A moment hierarchy for spins 3/2 on a pentagonal icositetrahedron

All 38 sites have spin s = 3/2. H = Σ J Sᵢ·Sⱼ over 60 bonds:
J = 1 on the path 1–2–…–38, 1–23, 1–38, 2–33, 3–22, 4–32, 5–12, 6–22, 7–11, 8–21, 9–19, 10–17, 11–15, 13–32, 14–30, 16–29, 18–28, 19–26, 20–24, 25–38, 27–37, 29–36, 31–35, 34–38
It has 7.6×10²² states and 24 site symmetries. Enclose its ground-state energy E₀.

Bounds are rounded outwards (lower ones down, upper ones up). Gaps and percentages come from the printed bounds.

Luttinger–Tisza. As a matrix, J + diag(μ) ⪰ 0 for μ = 2.34 on {1,3,4,6,7,9,10,12,13,15,16,18,20,21,23,25,26,28,30,31,33,34,36,37}, 2.24 on {2,5,8,14,17,24,27,35} and 2.54 on {11,19,22,29,32,38}. Then H + ½Σ μSᵢ² is a sum of squares, and E₀ ≥ −½Σ μ s(s+1) = −½(24×2.34×3.75 + 8×2.24×3.75 + 6×2.54×3.75) ≥ −167.48. With s² instead, unentangled states have ⟨H⟩ ≥ −100.49.

Or split H into solvable pieces and their symmetry images, and add up the minima. S(A) sums the spins on the sites A:
  0.5 S₁₁·S(7,10,12,15) ≥ −0.5×(3/2)×(6 + 1) = −5.25 [6 images]
  0.5 S₁·S(2,23,38) ≥ −0.5×(3/2)×(9/2 + 1) = −4.125 [24 images]
  0.5 S₂·S(1,3,33) ≥ −0.5×(3/2)×(9/2 + 1) = −4.125 [8 images]
Pairs in several pieces get their full J: 2×0.5 = 1 on 1–2, 1–23, 1–38 (and pairs equivalent by symmetry). So E₀ ≥ −6×5.25 − 24×4.125 − 8×4.125 = −163.5. Luttinger–Tisza's optimum would make 0.5 S₁·S(2,23,38) ≈ −4.38, below its minimum.

Matrix-product states of spin 0 keeping 10, 30, 100 and 300 multiplets (280 s) certify E₀ ≤ −112.54, −117.02, −120.06 and −121.42. From below, minimize ⟨H⟩ over moments that obey ⟨O†O⟩ ≥ 0 for O in a growing span of operators, and two commutator conditions that any ground state meets. Quadratics are Sᵢ·Sⱼ, Sᵢ×Sⱼ and the symmetric traceless tensors SᵢᵃSⱼᵇ (also with i = j). Gaps are relative to the best trial energy, −121.42:
  the identity and the 38 spins, which is Luttinger–Tisza with the best μ (37 moments, <0.1 s): E₀ ≥ −167.44, gap 38%
  + quadratics on the 60 bonds (407 moments, 0.3 s): E₀ ≥ −131.44, gap 8.3%
  + quadratics on 192 pairs within distance 2 (2415 moments, 17 s): E₀ ≥ −130.78, gap 7.7%
  + ⟨[H, Sᵢ·Sⱼ×Sₖ]⟩ = 0 on connected sites (2415 moments, 17 s): no gain at this precision
  + ⟨[O†, [H, O]]⟩ ≥ 0 on bonds (2415 moments, 19 s): no gain at this precision
So −3.442 ≤ E₀/38 ≤ −3.195. Entanglement gains at least −100.49 + 121.42 = 20.93, and the enclosure's width, 9.36, is 45% of that.

The quadratics gain 36.66 in reaching −130.78. That bound falls to −134.62 (10% of the gain lost) without Sᵢ·Sⱼ, falls to −160.06 (80% of the gain lost) without Sᵢ×Sⱼ and barely changes without the tensors.

Uncertified mean ⟨Sᵢ·Sⱼ⟩ in the last relaxation (trial state in brackets), for 228 of the 703 pairs:
  distance 1: −2.25 (−2.11) on 24 pairs like 1–2, −2.49 (−2.49) on 12 pairs like 1–23, −1.95 (−1.71) on 24 pairs like 1–38
  distance 2: 0.82 (0.79) on 24 pairs like 1–3, 0.73 (0.77) on 24 pairs like 1–22, 1.10 (1.33) on 24 pairs like 1–24, 0.12 (−0.28) on 24 pairs like 1–25
  distance 3: −0.78 (−0.92) on 24 pairs like 1–4
  distance 4: 1.12 (1.20) on 24 pairs like 1–5
  distance 5: 0.31 (0.60) on 24 pairs like 1–9
The pieces' gap of 35% arises as the trial state's unrounded correlations give 0.5 S₁₁·S(7,10,12,15) ≈ −3.4 against −5.25, 0.5 S₁·S(2,23,38) ≈ −3.15 against −4.125 and 0.5 S₂·S(1,3,33) ≈ −3.16 against −4.125.

With ⟨H⟩ at most the trial energy, quadratics and commutators certify that in any ground state ⟨Sᵢ·Sⱼ⟩, averaged over the 24 pairs like 1–38, is in [−2.46, −1.14], out of [−3.75, 2.25]. Likewise S(S+1) ≤ 153.5, so the total spin is at most 11.